Moment hierarchy for the transverse-field Ising ferromagnet on the bilayer honeycomb lattice, J = (−1, −1), h = 2.5

Spins 1/2 with Pauli matrices X, Y, Z sit on the infinite bilayer honeycomb lattice. Its 2D cell has four sites (A1 to A4), and A2(−1,0) is A2 shifted by (−1,0) cells. Each cell's eight bonds form two symmetry classes:
class 1, J₁ = −1: A1–A2, A1–A2(−1,0), A1–A2(0,−1), A3–A4, A3–A4(1,0), A3–A4(0,1) (in a layer, making separate nets)
class 2, J₂ = −1: A1–A4, A2–A3 (rungs, making dimers)
H = Σ J ZᵢZⱼ − h Σ Xᵢ counts each bond once, with h = 2.5. Bound the ground-state energy per site, e.

Bounds and proved ranges are rounded outwards (lower ends down, upper ends up). Gaps and percentages come from the printed numbers.

Let z₁, z₂ be the means of ⟨ZZ⟩ over each class and x that of ⟨X⟩ over the sites. Then e = −1.5 z₁ − 0.5 z₂ − 2.5 x. Squares give a first bound. Products are symmetrized, so that anticommuting strings cancel, and a string outside H is bounded by ±1.
Call A1 site 0 and A2, A2(−1,0), A2(0,−1), A4 sites 1 to 4, with T₁ = Z₀Z₁+Z₀Z₂+Z₀Z₃, T₂ = Z₀Z₄ and T₃ = X₀. For V = −1.3 + 0.2 T₁ + 0.2 T₂ + T₃,
  0 ≤ V² = 1.69 − 0.52 T₁ − 0.52 T₂ − 2.6 T₃ + 0.04 T₁² + 0.08 T₁T₂ + 0.4 T₁T₃ + 0.04 T₂² + 0.4 T₂T₃ + T₃².
On average T₁ = 3z₁, T₂ = z₂, T₃ = x, T₁² ≤ 9, T₁T₂ ≤ 3, T₁T₃ = 0, T₂² = 1, T₂T₃ = 0 and T₃² = 1, so −1.56 z₁ − 0.52 z₂ − 2.6 x ≥ −3.33.
Multiplying by 25/26 gives e ≥ −3.2020.

Any state bounds e from above. These repeat a unit along the given cell vectors, perhaps with commuting or disjoint gates on top, so that interval arithmetic can evaluate them on the infinite lattice.
optimized unit | repeated by | e ≤
four unentangled spins | (1,0) (0,1) | −2.7812
four spins with 8 commuting gates exp(−iθSᶻSᶻ), one a bond, in local axes | (1,0) (0,1) | −2.8071
one 16-site cluster | (2,0) (0,2) | −2.8014
one 12-site cluster joined by three 4-site gates | (1,1) (1,−2) | −2.8100

The matrix ⟨P†Q⟩ over any list of operators is positive semidefinite in every state. A ground state averaged over symmetries keeps its energy, so entries can be equated under translations and 24 point operations, and many vanish or coincide by spin symmetries and time reversal. Optimizing over the remaining entries, or moments, is a semidefinite program, whose dual certificate is verified in interval arithmetic. The list is centred on A1, with 1 included, and reach is the sum of an operator's sites' distances from the centre, in bonds. For example, with A1, A2, A4, A2(−1,0) as sites 0 to 3, the matrix's real part includes
P \ Q | Z₀ | Z₁ | Z₂ | Z₃ | iY₀
Z₀ | 1 | z₁ | z₂ | z₁ | x
Z₁ | z₁ | 1 | ⟨Z₁Z₂⟩ | ⟨Z₁Z₃⟩ | 0
Z₂ | z₂ | ⟨Z₁Z₂⟩ | 1 | ⟨Z₁Z₂⟩ | 0
Z₃ | z₁ | ⟨Z₁Z₃⟩ | ⟨Z₁Z₂⟩ | 1 | 0
iY₀ | x | 0 | 0 | 0 | 1

rung | operators added (how many) | moments | e ≥ | relative gap to −2.8100 | uncertified z₁, z₂, x | seconds
1 | X, Y, Z to reach 1 (15); H's own bond strings to reach 1 (4) | 16 | −2.9436 | 4.8% | 0.57, 0.57, 0.72 | <0.1
2 | X, Y, Z to reach 3 (87); H's own bond strings to reach 5 (40) | 138 | −2.8574 | 1.7% | 0.57, 0.58, 0.68 | <0.1
3 | other Pauli strings on bonds to reach 1 (32) | 249 | −2.8330 | 0.82% | 0.55, 0.56, 0.69 | 0.1
4 | products of spins two steps apart to reach 2 (135) | 728 | −2.8251 | 0.54% | 0.55, 0.55, 0.69 | 0.6
5 | three-spin products to reach 2 (162) | 1250 | −2.8226 | 0.45% | 0.55, 0.55, 0.69 | 2
6 | X, Y, Z to reach 4 (150); other Pauli strings on bonds to reach 3 (128); three-spin products to reach 4 (567) | 4437 | −2.8162 | 0.22% | 0.55, 0.55, 0.69 | 61
Three-spin products live on connected triples.

Starting from rung 5's −2.8226, each group of operators is either dropped or extended by one shell, and the extensions' gains were used to choose rung 6:
operators | e ≥ if dropped | next reach (how many) | moments | e ≥ if extended
X, Y, Z | −2.8301 | 4 (150) | 1997 | −2.8192
H's own bond strings | −2.8229 | 7 (76) | 1704 | −2.8225
other Pauli strings on bonds | −2.8235 | 3 (128) | 1802 | −2.8204
products of spins two steps apart | −2.8257 | not run | – | –
three-spin products | −2.8251 | 3 (486) | 2548 | −2.8189
Dropping X, Y, Z costs most, 0.0075 or 60% of that rung's gap. Of the extensions that were run, that of three-spin products gains most, 0.0037 or 29% of that rung's gap. Adding other Pauli strings on bonds gained 0.0244 at first, but only 0.0009 of that is lost by dropping them now.

Rung 6 raises the −3.2020 worked out above to −2.8162, with a separate certificate that isn't printed. So −2.8162 ≤ e ≤ −2.8100, which is 0.0288 to 0.0350 below the unentangled state's −2.7812. Quantum Monte Carlo on 896 sites at temperature 1/10 gives an uncertified −2.8113 ± 0.0005. Minimizing and maximizing a mean under rung 5 and e ≤ −2.8100 bounds it too.
symmetry-averaged mean | rung 6, uncertified | best trial state | proved range
z₁ | 0.550 | 0.561 | 0.424 to 0.653
z₂ | 0.553 | 0.565 | 0.419 to 0.660
x | 0.686 | 0.674 | 0.602 to 0.782
ZZ on A1–A3 (2 steps) | 0.517 | not run | 0.371 to 0.635
ZZ on A1–A1(1,0) (2 steps) | 0.510 | not run | 0.357 to 0.632
ZZ on A1–A2(1,−1) (3 steps) | 0.506 | not run | 0.339 to 0.635
ZZ on A1–A4(1,0) (3 steps) | 0.506 | not run | not run
ZZ on A1–A3(1,−1) (4 steps) | 0.505 | not run | not run

At other values of h, rung 5 and a state with commuting gates, its repeating unit and angles chosen afresh for each row, give these bounds, beside the rung's uncertified means:
h | e ≥ | e ≤ | relative gap | z₁ | z₂ | x | ZZ on A1–A3
1 | −2.1259 | −2.1256 | 0.014% | 0.94 | 0.94 | 0.25 | 0.94
1.5 | −2.2860 | −2.2845 | 0.066% | 0.85 | 0.85 | 0.39 | 0.85
2 | −2.5164 | −2.5104 | 0.24% | 0.72 | 0.72 | 0.53 | 0.71
3 | −3.2087 | −3.1802 | 0.90% | 0.33 | 0.34 | 0.85 | 0.27
3.5 | −3.6591 | −3.6362 | 0.63% | 0.19 | 0.20 | 0.94 | 0.11
4.5 | −4.6167 | −4.6078 | 0.19% | 0.12 | 0.13 | 0.97 | 0.05